Two bosons and an impurity in a one-dimensional trap

Two identical bosons A of mass 1 and an atom B of mass 4 move on a continuous line, each in a harmonic trap with ħ = ω = 1. Pairs repel by gδ(x − x′), with g(AA) = 2 and g(AB) = 0.5. E is the lowest level of even parity of the internal motion, without the centre of mass's ½.

Bounds are rounded outwards (lower ones down, upper ones up). Gaps come from the printed numbers.

In mass-scaled coordinates this is a plane oscillator, where a pair of reduced mass μ makes a δ line of strength γ = g√μ: 2√(1/2) = 1.4142 for AA and 0.5√(4/5) = 0.44721 for AB. Each ordering fills a wedge of angle φ, with cos²φ = (1/2) × (4/5)/1² = 2/5 (50.768°) for AAB and cos²φ = (4/5) × (4/5)/4² = 1/25 (78.463°) for ABA. Free levels are 1, 3, 3, 5, 5, 5, 7, 7, …, and hard cores on all three pairs give 1 + 180°/78.463° in ABA, so 1 ≤ E ≤ 3.295.

In the free state with (0, 0) quanta along and across AA, √π V = 1.4142 + 2 × 0.44721 ≈ 2.309, so first order estimates 1 + 2.309/√π = 2.303.

Weinstein weakens each line by letting it act on only n Hermite modes. With G their free resolvent, each negative eigenvalue of 1/γ + G(ε) is a level lifted above ε. Take ε = 1.8 and the mode exp(−x²/2), which leaves 1.3 for the motion across. On one line G = Γ(−0.4)/2Γ(0.1) = −0.1957. Between lines √π G = Σⱼ C(2j, j) 4⁻ʲ cos²ʲφ/(2j + 1 − ε):
AA and AB: −1/0.8 + (1/5)/1.2 + (3/50)/3.2 + (1/50)/5.2 + (7/1000)/7.2 + …, so the whole series gives G = −0.5977
AB and the other AB: −1/0.8 + (1/50)/1.2 + (3/5000)/3.2 + 2.00×10⁻⁵/5.2 + 7.00×10⁻⁷/7.2 + …, so G = −0.6957.
On AA and the normalized sum of the AB modes (whose coupling to AA gains √2), 1/γ + G = [[0.7071 − 0.1957, −0.8453], [−0.8453, 2.2361 − 0.1957 − 0.6957]], with eigenvalues −0.014 and 1.87. Of one free level under 1.8, none can stay, so E ≥ 1.8. At 1.85, [[0.565, −0.781], [−0.781, 1.440]] lifts zero of one, too few.

Rayleigh–Ritz with polynomials in each wedge's polar coordinates gives upper bounds. Gaps are relative to the shift from 1, about 0.853.
n | trial functions | lower | upper | gap | time
1 | 6 | 1.805 | 1.856 | 6.0% | 80 ms
2 | 15 | 1.8462 | 1.8535 | 0.86% | 90 ms
4 | 45 | 1.8517 | 1.8534 | 0.20% | 0.10 s
8 | 91 | 1.85291 | 1.85340 | 0.057% | 0.14 s
16 | 191 | 1.85324 | 1.85340 | 0.019% | 0.26 s
32 | 305 | 1.853341 | 1.853392 | 0.0060% | 0.60 s
So 1.853341 ≤ E ≤ 1.853392. Eight modes give 1.424 without AA (whose trial ⟨V⟩ is 0.234) and 1.487 without AB (whose trial ⟨V⟩ is 0.312).

The same methods enclose the other low levels of this symmetry.
level | free | bounds (lower at n = 8) | all cores hard
second | 3 | [3.415165, 3.415232] | 1 + 180°/50.768° ≈ 4.546 in AAB
third | 3 | [3.73809, 3.73899] | 3 + 180°/78.463° ≈ 5.294 in ABA
fourth | 5 | [5.35120, 5.35134] | 3 + 180°/50.768° ≈ 6.546 in AAB
fifth | 5 | [5.607362, 5.607459] | 5 + 180°/78.463° ≈ 7.294 in ABA
sixth | 5 | [5.6679, 5.6692] | 1 + 540°/78.463° ≈ 7.882 in ABA

Scaling all couplings:
g(AA), g(AB) | lower at n = 16 | upper
0.2, 0.05 | 1.1241877 | 1.1241885
1, 0.25 | 1.518955 | 1.518998
4, 1 | 2.25167 | 2.25200
20, 5 | 2.99689 | 2.99712